Raising a 2-RDM bound without knowing the answer: the valence electrons of MgF at 1.73 Å

MgF, with its nuclei 1.73 Å apart along z. We keep 9 electrons in 8 localized ROHF/cc-pVTZ orbitals of the doublet, and freeze the other 12. Filled in the mean field: 1 = s(F), 2 = pz(F), 3 = px(F), 4 = py(F). Half filled: 5 = s(Mg). Empty: 6 = px(Mg), 7 = py(Mg), 8 = sp(Mg).

H = Σ h_pq E_pq + ½ Σ (pq|rs)(E_pq E_rs − δ_qr E_ps), where E_pq = a_p†a_q + b_p†b_q, and a and b annihilate up and down electrons. Our bounds are for this finite model, defined by these rounded integrals, with h_pq = h_qp, (pq|rs) = (qp|rs) = (rs|pq) and all others zero. Repulsion integrals under 8 were replaced by their mean field. All energies are in millihartree.
h11 = −6987, h22 = −6028, h33 = −5974, h44 = −5974, h55 = −1891, h66 = −2041, h77 = −2041, h88 = −2655, h12 = −37, h15 = 158, h18 = 675, h25 = −357, h28 = −331, h36 = 636, h47 = 636, h58 = −410
(11|11) = 883, (11|22) = 825, (11|33) = 824, (11|44) = 824, (11|55) = 202, (11|66) = 244, (11|77) = 244, (11|88) = 353, (22|22) = 836, (22|33) = 752, (22|44) = 752, (22|55) = 203, (22|66) = 240, (22|77) = 240, (22|88) = 343, (33|33) = 829, (33|44) = 749, (33|55) = 199, (33|66) = 244, (33|77) = 237, (33|88) = 343, (44|44) = 829, (44|55) = 199, (44|66) = 237, (44|77) = 244, (44|88) = 343, (55|55) = 314, (55|66) = 251, (55|77) = 251, (55|88) = 224, (66|66) = 255, (66|77) = 226, (66|88) = 228, (77|77) = 255, (77|88) = 228, (88|88) = 263
(12|12) = 166, (13|13) = 163, (14|14) = 163, (18|18) = 33, (23|23) = 41, (24|24) = 41, (28|28) = 21, (34|34) = 40, (36|36) = 22, (38|38) = 15, (47|47) = 22, (48|48) = 15, (56|56) = 47, (57|57) = 47, (58|58) = 26, (67|67) = 14, (68|68) = 22, (78|78) = 22
(11|15) = −27, (11|18) = −116, (11|25) = 59, (11|28) = 58, (11|36) = −102, (11|47) = −102, (11|58) = 56, (22|12) = 24, (22|15) = −20, (22|18) = −98, (22|25) = 59, (22|28) = 54, (22|36) = −89, (22|47) = −89, (22|58) = 53, (33|12) = 9, (33|15) = −23, (33|18) = −101, (33|25) = 51, (33|28) = 47, (33|36) = −102, (33|47) = −89, (33|58) = 53, (44|12) = 9, (44|15) = −23, (44|18) = −101, (44|25) = 51, (44|28) = 47, (44|36) = −89, (44|47) = −102, (44|58) = 53, (55|12) = −21, (55|25) = −10, (55|28) = −11, (55|58) = −24, (66|12) = −18, (66|28) = −10, (66|58) = 9, (77|12) = −18, (77|28) = −10, (77|58) = 9, (88|12) = −29, (88|18) = −17, (88|25) = 8, (88|36) = −13, (88|47) = −13, (88|58) = 22
(12|15) = 17, (12|18) = 16, (12|28) = −10, (12|36) = −10, (12|47) = −10, (13|16) = −28, (13|26) = −9, (13|38) = −16, (13|56) = 11, (13|68) = 22, (14|17) = −28, (14|27) = −9, (14|48) = −16, (14|57) = 11, (14|78) = 22, (15|18) = 8, (18|25) = −12, (18|28) = −19, (18|36) = 22, (18|47) = 22, (25|28) = 10, (25|36) = −10, (25|47) = −10, (28|36) = −13, (28|47) = −13, (36|47) = 18, (38|56) = 8, (38|68) = 8, (48|57) = 8, (48|78) = 8, (56|68) = 16, (57|78) = 16

We want a good lower bound on the energy E of the lowest doublet, and will compare with a trial state only at the end. The variational 2-RDM (two-electron reduced density matrix) lower bound, or bootstrap, is a semidefinite program. Its unknowns are the one- and two-body moments (expectation values), and it minimizes ⟨H⟩ under conditions that the true state meets. The moments that it finds, the minimizer, need not be those of any state. They can be taken real, and averaged over spin rotations and the changes of orbitals' signs that leave H unchanged. For an open shell, averaging over rotations makes the program smaller but the bound weaker. We start with the sum rules ⟨N⟩ = 9, ⟨E_pq N⟩ = 9⟨E_pq⟩ and ⟨S²⟩ = ¾, and with ⟨O†O⟩ ≥ 0 for every O that removes two electrons (the P condition), adds two (Q) or moves one (G). At each step we try further conditions, going on to larger ones, up to a limit, if none gains much. We shortlist them by their results, and from that list keep the cheapest that gains at least two thirds as much as the best.

For orbital 1, say, n1 = E11, m1 = 2 − n1, q1 = n1 − 1, S1 is its spin, and s1 and d1 project on single and double occupation. Numbers are computed in floating point unless they are called proved. Proved bounds are rounded outwards. Unproved energies and gains can be off by 1 in their last digit, as we round them so that they add up. Working uses the printed numbers, an expectation value given without working uses the unrounded moments, and a 0 may be a small number rounded.

Step 1. P, Q and G give −29165.974. We show a few of the moments, rounded, in units of 10⁻⁴.
moment | meaning | minimizer
n6 | electrons in px(Mg) | 50
n7 | electrons in py(Mg) | 50
m3 | holes in px(F) | 49
m3n6 | holes in px(F) times electrons in px(Mg) | 68
m4n7 | holes in py(F) times electrons in py(Mg) | 68
n6n8 | electrons in px(Mg) times electrons in sp(Mg) | 36
S3·S6 | spin correlation of px(F) and px(Mg) | −19
S4·S7 | spin correlation of py(F) and py(Mg) | −19
S5·S8 | spin correlation of s(Mg) and sp(Mg) | −8
E63E74 | electrons from px(F) to px(Mg) and from py(F) to py(Mg) | −710
E63² | a pair from px(F) to px(Mg) | −451
E74² | a pair from py(F) to py(Mg) | −451

Erdahl's T1 condition is ⟨O†O + OO†⟩ ≥ 0 for any sum O of products of three annihilators. The three-body terms cancel. T2 is like T1, but for products of a creator followed by two annihilators. The negative eigenvalues of the whole T1 matrix, over spin orbitals, add up to −202 in those units, with most weight on products of the orbitals 258 (7%), 348 (6%), 356 (6%) and 457 (6%). Those of T2 add up to −852, led by 8†67 (3%), 8†36 (2%), 8†47 (2%) and 6†48 (2%).

T2′ extends T2 by letting each of its two squares add its own single annihilators, on any of the same orbitals, to O. Braces limit O to some orbitals. Three sets in braces give the orbitals for each of O's three factors. Doublet or quartet limits O to that spin. We can ask that a few orbitals have a positive reduced density matrix, with only the electron numbers and spins that the other orbitals can complete. Its higher moments are new unknowns, shared with any other condition on those orbitals.
A condition's cost is its number of Lagrange multipliers: one for an equation or inequality, and r(r + 1)/2 for each spin block with r rows, which makes 6304 for P, Q and G. Its least eigenvalue is that of its matrix at the current minimizer, in the moments' units, with a row for each distinct product of operators. Its gain is the rise in the bound when we add it and solve again. A density matrix has a row for each allowed state. Higher moments are chosen to make the least eigenvalue as large as possible, even where kept conditions share them.
To search for good orbitals for a type of condition, we estimate the gains of many choices, solve with up to three of the most promising, and list the best. In all we solve with 24 conditions, and list 12.
condition | cost | least eigenvalue | gain
quartet T2 on {4,5,7,8} | 300 | −3.0 | 0.020
T2 on {5,8}†{3,4}{3,4,6,7} | 355 | −4.0 | 0.063
T1 on {2,4,5,7,8} | 875 | −6.6 | 0.074
density matrix of {4,5,7,8} | 944 | −0.20 | 0.169
T1 on {4,7,8}{5,7,8}{1,2,4,7} | 1126 | −6.7 | 0.142
doublet T2 on {1,2,5,8}†{6,7}{3,4,6,7} | 1176 | −3.9 | 0.072
T2′ on {5,6,7,8}†{3,4}{6,7,8} | 2130 | −3.3 | 0.056
T2 on {4,5,6,8}†{6,7}{3,4,6,7,8} | 2486 | −4.3 | 0.076
T1 on {1,2,4,5,7,8} | 2695 | −6.9 | 0.166
T2 on {3,5,6,7,8}†{4,7}{3,4,5,6,7,8} | 6085 | −5.8 | 0.134
T1 on {4,6,7,8}{5,6,7,8}{1,2,3,4,5,7,8} | 6815 | −7.0 | 0.289
T1 on {2,3,4,5,6,7,8} | 6958 | −7.0 | 0.223
We keep T1 on {4,6,7,8}{5,6,7,8}{1,2,3,4,5,7,8}, and the bound rises to −29165.685.

Step 2. From here on we mostly pick moments that have changed a lot.
moment | meaning | last minimizer | minimizer
s5 | s(Mg) singly occupied | 9966 | 9982
S3·S5 | spin correlation of px(F) and s(Mg) | 2 | −5
S4·S5 | spin correlation of py(F) and s(Mg) | 2 | −4
S5·S8 | spin correlation of s(Mg) and sp(Mg) | −8 | −2
E82² | a pair from pz(F) to sp(Mg) | −352 | −376

The negative eigenvalues of T1 add up to −40, led by 348 (8%), 238 (7%), 258 (5%) and 388 (5%). Those of T2 add up to −265, led by 8†36 (3%), 6†38 (3%), 5†58 (3%) and 5†56 (3%).

We solve with 9 conditions, and list 7.
condition | cost | least eigenvalue | gain
density matrices of all pairs | 420 | 0.02 | 0.000
doublet T2 on {2,3,5,6,8}†{3,5,6}{3,6,8} | 2485 | −3.0 | 0.014
quartet T2 on {1,2,3,5,6,8} | 4095 | −2.0 | 0.032
T2 on {3,5,6,8}†{2,3,5,6}{1,3,5,6,8} | 9346 | −3.5 | 0.030
all of T1 | 15792 | −2.8 | 0.101
T2 on {1,2,3,5,6,8}†{3,5,6,8}{1,2,3,5,6,8} | 22098 | −4.4 | 0.079
T2′ on {3,4,5,6,7,8}†{4,6,7,8}{3,4,5,6,7} | 23271 | −2.8 | 0.059
We keep all of T1, and the bound rises to −29165.584.

Step 3.
moment | meaning | last minimizer | minimizer
d6 | px(Mg) doubly occupied | 7 | 6
n6 | electrons in px(Mg) | 48 | 46
m3n6 | holes in px(F) times electrons in px(Mg) | 59 | 53
S6·S8 | spin correlation of px(Mg) and sp(Mg) | 2 | 1
E81E63 | electrons from s(F) to sp(Mg) and from px(F) to px(Mg) | −399 | −406

The negative eigenvalues of T2 add up to −144, led by 5†58 (4%), 5†35 (4%), 5†45 (4%) and 5†56 (4%).

condition | cost | least eigenvalue | gain
density matrices of all pairs | 420 | 0.01 | 0.000
T2 on {1,2,3,5,6,8}†{3,5,6,8}{1,2,3,5,6,8} | 22098 | −1.8 | 0.034
T2 on {1,2,4,5,7,8} | 27531 | −1.8 | 0.049
doublet T2 on {1,3,5,6,7,8}†{1,3,4,5,7}{3,4,6,7,8} | 30381 | −2.3 | 0.030
We keep T2 on {1,2,3,5,6,8}†{3,5,6,8}{1,2,3,5,6,8}, and the bound rises to −29165.550.

Step 4. The unit is now 10⁻⁵.
moment | meaning | last minimizer | minimizer
m3q5 | holes in px(F) times excess electrons in s(Mg) | −153 | −115
n6n8 | electrons in px(Mg) times electrons in sp(Mg) | 282 | 246
q5n6 | excess electrons in s(Mg) times electrons in px(Mg) | −166 | −135
E81E63 | electrons from s(F) to sp(Mg) and from px(F) to px(Mg) | −4059 | −4167
E84E75 | electrons from py(F) to sp(Mg) and from s(Mg) to py(Mg) | −3660 | −3866

The negative eigenvalues of T2 add up to −1180, led by 5†58 (4%), 5†45 (4%), 5†57 (4%) and 5†35 (4%).

condition | cost | least eigenvalue | gain
doublet T2 on {1,4,5,7,8}†{4,5,7,8}{1,2,4,7,8} | 12090 | −17 | 0.028
T2 on {1,2,4,5,7,8} | 27531 | −23 | 0.058
We keep T2 on {1,2,4,5,7,8}, and the bound rises to −29165.492.

Step 5.
moment | meaning | last minimizer | minimizer
m4q5 | holes in py(F) times excess electrons in s(Mg) | −164 | −118
n7n8 | electrons in py(Mg) times electrons in sp(Mg) | 301 | 253
q5n7 | excess electrons in s(Mg) times electrons in py(Mg) | −180 | −139
E81E74 | electrons from s(F) to sp(Mg) and from py(F) to py(Mg) | −4060 | −4156
E83E65 | electrons from px(F) to sp(Mg) and from s(Mg) to px(Mg) | −3495 | −3719

The negative eigenvalues of T2 add up to −731, led by 5†58 (5%), 5†45 (4%), 5†57 (4%) and 5†35 (4%).

condition | cost | least eigenvalue | gain
doublet T2 on {1,2,3,4,5,6,7,8}†{3,6,8}{1,2,3,4,5,6,7,8} | 48828 | −42 | 0.170
We keep doublet T2 on {1,2,3,4,5,6,7,8}†{3,6,8}{1,2,3,4,5,6,7,8}, and the bound rises to −29165.322.

We stop here, at our limit of five steps.

How much is still missing? The bound has risen by 0.652, while the sum of T2's negative eigenvalues, in units of 10⁻⁴, has gone from −852 to −20. But that sum can't see what T2 itself misses, so a small one doesn't mean a small gap. To know, we need an upper bound.
A configuration lists the number of electrons in each orbital. The upper bound comes from a trial state, here the lowest doublet eigenvector, at −29165.122. Its main configurations, with their weights rounded down, are 22221000 99.3%, 22111110 0.09%, 21121101 0.05%, 21211011 0.05%, 12121101 0.04%, 12211011 0.04%. So the gap was 0.852 and is now 0.200, with 77% of it closed.

These five additions cost 121064. Leaving out each addition in turn would lose 0.000, 0.008, 0.000, 0.025 and 0.170. So T2 on {1,2,3,5,6,8}†{3,5,6,8}{1,2,3,5,6,8}, for one, could now be dropped. For comparison, P, Q and G would leave 0.462 with all of T1 at a cost of 15792, or 0.046 with all of T2′ at a cost of 164856.

For the member of the multiplet with Sz = S, which S₊ annihilates, instead of the average over rotations, P, Q and G alone would cost 18200 and leave an energy gap of 0.297.

For the conditions that we kept, the Lagrange multipliers write H as a constant plus terms with nonnegative expectation values (a sum-of-squares certificate, too long to print). Rounding them and the trial state, checking in exact arithmetic and rounding the result outwards proves −29165.322 ≤ E ≤ −29165.122.
Evaluating the certificate in the trial state shows where the remaining gap is, rounded so as to add up: 0.004 in P, 0.022 in Q, 0.035 in G, 0.030 in all of T1, 0.003 in T2 on {1,2,3,5,6,8}†{3,5,6,8}{1,2,3,5,6,8}, 0.038 in T2 on {1,2,4,5,7,8} and 0.068 in doublet T2 on {1,2,3,4,5,6,7,8}†{3,6,8}{1,2,3,4,5,6,7,8}. The other condition has under 0.001.